Bottom of the lowest band, from local energies, in a square lattice with plane group p4

A particle in the infinite continuum has H = −∇² + V, where

V = −0.2 C₁ − 0.1 C₂ − 0.05 C₃
C₁ = cos x + cos y
C₂ = cos 2x + cos 2y
C₃ = cos(2x + y) + cos(x − 2y)

Lengths are in units of a/2π and energies of (2πħ/a)²/2m, for a square of side a. Reciprocal vectors G = (h, j) have integer entries, and |G|² = h² + j². Bound the least energy E₀, which is measured from V's mean.

Bounds are rounded outwards (lower ones down, upper ones up). Percentages come from the printed numbers.

Term by term, V ≥ v = −(0.2×2 + 0.1×2 + 0.05×2) = −0.7. To improve on E₀ ≥ −0.7, write H = (∇ + ∇S)†·(∇ + ∇S) + ε, with S real and periodic. Here ε = V + ∇²S − |∇S|² is the local energy of exp(−S). The first term is nonnegative and annihilates exp(−S), so min ε ≤ E₀ ≤ max ε (Barta).

Build S from C₁, C₂ and C₃. Each symmetrized wave C below has −∇²C = tC, so its coefficient in ∇Cᵢ·∇Cⱼ is that in CᵢCⱼ times (tᵢ + tⱼ − t)/2.

wave | t | size at most
C₁ | 1 | 2
C₂ | 4 | 2
C₃ | 5 | 2
C₄ = cos x cos y | 2 | 1
C₅ = cos(2x − y) + cos(x + 2y) | 5 | 2
C₆ = cos 2x cos 2y | 8 | 1
C₇ = cos 3x + cos 3y | 9 | 2
C₈ = cos(3x + y) + cos(x − 3y) | 10 | 2
C₉ = cos(3x − y) + cos(x + 3y) | 10 | 2
C₁₀ = cos(3x − 2y) + cos(2x + 3y) | 13 | 2
C₁₁ = cos 4x + cos 4y | 16 | 2
C₁₂ = cos(4x + y) + cos(x − 4y) | 17 | 2
C₁₃ = cos(4x + 2y) + cos(2x − 4y) | 20 | 2

C₁² = 1 + 2 C₄ + (1/2) C₂, so |∇C₁|² = 1 − (1/2) C₂
C₁C₂ = (1/2) C₁ + (1/2) C₃ + (1/2) C₅ + (1/2) C₇, so ∇C₁·∇C₂ = C₁ − C₇
C₁C₃ = C₄ + (1/2) C₂ + C₆ + (1/2) C₈, so ∇C₁·∇C₃ = 2 C₄ + (1/2) C₂ − C₆ − C₈
C₂² = 1 + 2 C₆ + (1/2) C₁₁, so |∇C₂|² = 4 − 2 C₁₁
C₂C₃ = (1/2) C₁ + (1/2) C₅ + (1/2) C₁₀ + (1/2) C₁₂, so ∇C₂·∇C₃ = 2 C₁ + C₅ − C₁₀ − 2 C₁₂
C₃² = 1 + C₉ + (1/2) C₁₃, so |∇C₃|² = 5 − (5/2) C₁₃

For S = s₁C₁ + s₂C₂ + s₃C₃, ε has mean −s₁² − 4 s₂² − 5 s₃², and its terms include C₁ times −0.2 − s₁ − 2 s₁s₂ − 4 s₂s₃, C₂ times −0.1 − 4 s₂ + 0.5 s₁² − s₁s₃ and C₃ times −0.05 − 5 s₃.

The coefficients −0.2, −0.025 and −0.01 would make ∇²S cancel V. Tuned for a term-by-term estimate, S = −0.21 C₁ − 0.02 C₂ − 0.01 C₃ gives
ε = −0.0462 + 0.0008 C₁ − 0.00005 C₂ − 0.0084 C₄ − 0.0004 C₅ + 0.0042 C₆ + 0.0084 C₇ + 0.0042 C₈ + 0.0004 C₁₀ + 0.0008 C₁₁ + 0.0008 C₁₂ + 0.00025 C₁₃.
The waves add up to at most 0.04480 in size, so E₀ ≥ −0.0910.

Tuned for the true minimum, S = −0.21 C₁ − 0.019 C₂ − 0.009 C₃ gives
ε = −0.045949 + 0.001336 C₁ − 0.00384 C₂ − 0.005 C₃ − 0.00756 C₄ − 0.000342 C₅ + 0.00378 C₆ + 0.00798 C₇ + 0.00378 C₈ + 0.000342 C₁₀ + 0.000722 C₁₁ + 0.000684 C₁₂ + 0.0002025 C₁₃.
At (π, π/2), ε ≈ −0.0633, and subdivision proves −0.0682 ≤ ε ≤ −0.022 everywhere.

Since min ε is concave in S, it can be maximized numerically, and then proved by subdivision. The listed waves join S in order of their terms' sizes in the last ε above. The shortfall is measured from the upper end of −0.04613387 ≤ E₀ ≤ −0.04613386, which Ritz's method and a Schur complement give in 448 fully symmetric functions (the ground state is positive, so it has that symmetry).

waves in S | rounded coefficients of C₁, C₂, C₃ | E₀ ≥ | relative shortfall | time
C₁, C₂ and C₃ | −0.21, −0.019, −0.009 | −0.0657 | 42% | 33 ms
+ C₄, C₇ | −0.21, −0.020, −0.009 | −0.0549 | 19% | 43 ms
+ C₆, C₈, C₁₁ | −0.21, −0.020, −0.010 | −0.0473 | 2.5% | 53 ms
+ C₅, C₉, C₁₀, C₁₂, C₁₃ | −0.21, −0.020, −0.010 | −0.04654 | 0.88% | 79 ms
+ 13 more from the previous row's ε | −0.21, −0.020, −0.010 | −0.0461436 | 0.021% | 0.3 s

Add one wave to C₁, C₂ and C₃ and optimize again, for six of the ten others. C₄ with a rounded coefficient of −0.0035 gives E₀ ≥ −0.0649 (removing 4.1% of the shortfall), C₆ with 0.0014 gives −0.0648 (4.6%), C₇ with 0.0010 gives −0.0584 (37%), C₈ with 0.00060 gives −0.0635 (11%), C₁₁ with 0.00020 gives −0.0646 (5.6%) and C₁₂ with 0.00020 gives −0.0637 (10%).

Second-order perturbation theory gives −0.2²×1/1 − 0.1²×1/4 − 0.05²×1/5 ≈ −0.04300, which is provably too high, by about 6.8% of |E₀|.